Necessary and sufficient conditions for the well r/(1 + r)⁷ to bind

In the continuum in three dimensions, H = −∇² − g v(r) (ħ = 1, mass ½), with v(r) = r/(1 + r)⁷. For angular momenta ℓ = 0, 1, 2, 3, 4, 7 and 8, bound the coupling at which the first bound state appears.

Bounds and their coefficients are rounded outwards (lower bounds down, sufficient couplings up). The table of lower bounds and the errors come from the printed numbers.

With t = ln r and λ = ℓ + ½, a sector binds exactly when some w(t), which stands for √r times the radial function, has ∫(w′² + λ²w²) dt < g∫q w² dt, where q = r²v. Hölder's inequality and the sharp Sobolev inequality on the line then require g^p I(p) ≥ C(2λ)^(2p−1), with I(p) = ∫q^p dt and C = p^p Γ(p)²/((p − 1)^(p−1) Γ(2p)) (Glaser–Martin–Grosse–Thirring). p = 1 is Bargmann's condition. Below, y = 1 + r.

I(1) = ∫₁^∞ [1/y⁵ − 2/y⁶ + 1/y⁷] dy = 1/4 − 2/5 + 1/6 = 1/60 ≈ 0.0166667, so g ≥ 120λ
I(5/4) = ∫ r^(11/4)/(1 + r)^(35/4) dr ≈ 0.00447933, so g ≥ 195.16λ^(6/5)
I(3/2) = ∫ r^(7/2)/(1 + r)^(21/2) dr = 512/415701 ≈ 0.00123165, so g ≥ 222.25λ^(4/3)
I(2) = ∫₁^∞ [1/y⁹ − 5/y¹⁰ + 10/y¹¹ − 10/y¹² + 5/y¹³ − 1/y¹⁴] dy = 1/8 − 5/9 + 1 − 10/11 + 5/12 − 1/13 = 1/10296 ≈ 0.0000971251, so g ≥ 234.33λ^(3/2)
I(3) = ∫₁^∞ [1/y¹³ − 8/y¹⁴ + 28/y¹⁵ − 56/y¹⁶ + 70/y¹⁷ − 56/y¹⁸ + 28/y¹⁹ − 8/y²⁰ + 1/y²¹] dy = 1/12 − 8/13 + 2 − 56/15 + 35/8 − 56/17 + 14/9 − 8/19 + 1/20 = 1/1511640 ≈ 6.61533×10⁻⁷, so g ≥ 221.61λ^(5/3)
I(4) = ∫₁^∞ [1/y¹⁷ − 11/y¹⁸ + 55/y¹⁹ − 165/y²⁰ + 330/y²¹ − 462/y²² + 462/y²³ − 330/y²⁴ + 165/y²⁵ − 55/y²⁶ + 11/y²⁷ − 1/y²⁸] dy = 1/16 − 11/17 + 55/18 − 165/19 + 33/2 − 22 + 21 − 330/23 + 55/8 − 11/5 + 11/26 − 1/27 = 1/208606320 ≈ 4.79372×10⁻⁹, so g ≥ 206.21λ^(7/4)
I(6) = 1/3638027530800 ≈ 2.74874×10⁻¹³, so g ≥ 185.03λ^(11/6)
p → ∞ is Hardy's bound. q peaks at r ≈ 0.750, where dq/dr = −r²(4r − 3)/(1 + r)⁸ vanishes, and q ≤ 0.0083931 gives g ≥ 119.14λ².

The resulting lower bounds on g are:
ℓ | p = 1 | 5/4 | 3/2 | 2 | 3 | 4 | 6 | ∞
0 | 60.0 | 84.9 | 88.199 | 82.8 | 69.8 | 61.3 | 51.9 | 29.7
1 | 180 | 317 | 381 | 430.4 | 435.5 | 419 | 389 | 268
2 | 300 | 586 | 754 | 926 | 1020.5 | 1024.9 | 992 | 744
3 | 420 | 877 | 1181 | 1534 | 1788 | 1846.8 | 1839 | 1459
4 | 540 | 1186 | 1651 | 2236 | 2718 | 2867 | 2916.0 | 2412
7 | 900 | 2190 | 3262 | 4813 | 6368 | 7009 | 7439 | 6701
8 | 1020 | 2545 | 3855 | 5807 | 7845 | 8725 | 9357 | 8607

Martin's s-wave condition is g² ∫v dr ∫r²v dr ≥ 1. Here ∫v dr = 1/5 − 1/6 = 1/30 ≈ 0.0333333 and ∫r²v dr = 1/3 − 3/4 + 3/5 − 1/6 = 1/60 ≈ 0.0166667, so g ≥ 42.4.

Any trial w gives a sufficient coupling, the left side's integral over the right's. Calogero's has a kink at r = R, and the Sobolev optimizers are smooth.
ℓ = 0: √min(r/R, R/r) with R = 0.74 gives 1/0.0096994, or 103.1. √sech(ln(r/0.73)) gives (3π/8)/0.01334492, or 88.2806.
ℓ = 1: min(r/R, R/r)^(3/2) with R = 0.74 gives 3/0.0048798, or 615. sech²(3 ln(r/0.74)/4) gives (24/5)/0.0108488, or 442.5.
ℓ = 2: min(r/R, R/r)^(5/2) with R = 0.74 gives 5/0.0031649, or 1580. sech³(5 ln(r/0.74)/6) gives (64/7)/0.00888218, or 1029.4.
ℓ = 3: min(r/R, R/r)^(7/2) with R = 0.74 gives 7/0.0023220, or 3015. sech³(7 ln(r/0.74)/6) gives (64/5)/0.00688878, or 1858.1.
ℓ = 4: min(r/R, R/r)^(9/2) with R = 0.74 gives 9/0.0018279, or 4924. sech⁵(9 ln(r/0.74)/10) gives (1536/77)/0.00683699, or 2917.67.
ℓ = 7: min(r/R, R/r)^(15/2) with R = 0.74 gives 15/0.0011106, or 13507. sech⁸(15 ln(r/0.75)/16) gives (98304/2431)/0.005364645, or 7537.82.
ℓ = 8: min(r/R, R/r)^(17/2) with R = 0.74 gives 17/0.00098153, or 17320. sech⁸(17 ln(r/0.75)/16) gives (32768/715)/0.00479376, or 9560.3.

A validated node count gives the true thresholds, and relative errors are measured from the middle of its interval. The table has them for the better upper bound and for the best finite p above. Its last columns share out the latter's loss, unless that is negligible, between the two inequalities, in the true state (uncertified).
ℓ | between | upper bound's error | p | its error | Hölder's share | Sobolev's
0 | 88.27164 and 88.27165 | 0.010% | 3/2 | 0.082% | 89% | 11%
1 | 439.49 and 439.50 | 0.68% | 3 | 0.91% | 60% | 40%
2 | 1027.41 and 1027.42 | 0.19% | 4 | 0.24% | 58% | 42%
3 | 1853.13 and 1853.14 | 0.27% | 4 | 0.34% | 54% | 46%
4 | 2916.933 and 2916.934 | 0.025% | 6 | 0.032% | 59% | 41%
7 | 7537.623 and 7537.624 | 0.0026% | 6 | 1.3% | 52% | 48%
8 | 9554.36 and 9554.37 | 0.062% | 6 | 2.1% | 52% | 48%